Ground state of 3 logarithmic charges on the interval (−1, 3) beside 3 fixed charges

3 classical unit charges move on the interval (−1, 3), with the pair energy −ln|x − x′|. Each also has the energy U(x) = −(1/2) ln|x + 1| − 5 ln|x| − (1/2) ln|x − 3|, from a charge 1/2 fixed at −1, a charge 5 fixed at 0 and a charge 1/2 fixed at 3. Find the lowest energy E₀, and how many charges lie on each side of 0.

Bounds, including the cost of any other n, are rounded outwards (lower ones down, upper ones up). Gaps come from the printed bounds.

With the order fixed, and the number n of charges left of 0, every term is convex, so the energy lies above its tangent plane and a stationary point is that sector's minimum. Following Stieltjes, let y = Π(x − x_i). The force on x_i from the other mobile charges is y″/(2y′), and must equal U′ = −(1/2)/(x + 1) − 5/x − (1/2)/(x − 3). So (x³ − 2x² − 3x)y″ + (12x² − 22x − 30)y′ vanishes at all 3 zeros of y, and is a multiple of y. The leading power fixes the factor as 42x + λ, with λ still free.

Moving 42xy to the left leaves a tridiagonal eigenvalue problem for λ:
1 ↦ −42x
x ↦ −30x² − 22x − 30
x² ↦ −16x³ − 48x² − 66x
x³ ↦ −78x³ − 108x²
The leading minors of λ minus this matrix, by the three-term recursion, are
λ
λ² + 22λ − 1260
λ³ + 70λ² − 2184λ − 60480
λ⁴ + 148λ³ + 1548λ² − 268848λ − 2540160

The last has 4 real roots. Each gives a y with a different n, as isolating its zeros in interval arithmetic shows, so every sector is covered. Σx and E use the unrounded zeros.
λ | Σx | zeros | n | E, at least
−116.518 | −2.407 | −0.968, −0.834, −0.605 | 3 | 9.1612
−60.552 | 1.09 | −0.953, −0.754, 2.797 | 2 | −3.4533
−9.367 | 4.29 | −0.919, 2.334, 2.874 | 1 | −10.4572
38.437 | 7.277 | 1.851, 2.52, 2.907 | 0 | −12.088055
Each sector attains its E, so −12.088055 ≤ E₀ ≤ −12.088054, with n = 0. Any other n costs at least 1.6 more. For n = 0, y ≈ x³ − 7.277x² + 17.37x − 13.56.

Cluster bounds, for comparison. Averaging over all subsets of m charges, E is 6/(m(m − 1)) times the mean energy of a subset in the weaker field tU, with t = (m − 1)/2. The same equation gives a subset's minimum. The last column is the gap per pair, relative to the unit coupling.
m | t | best positions | minimum | factor | lower bound | gap
2 | 1/2 | 1.974, 2.877 | −4.33376 | 3 | −13.002 | 30%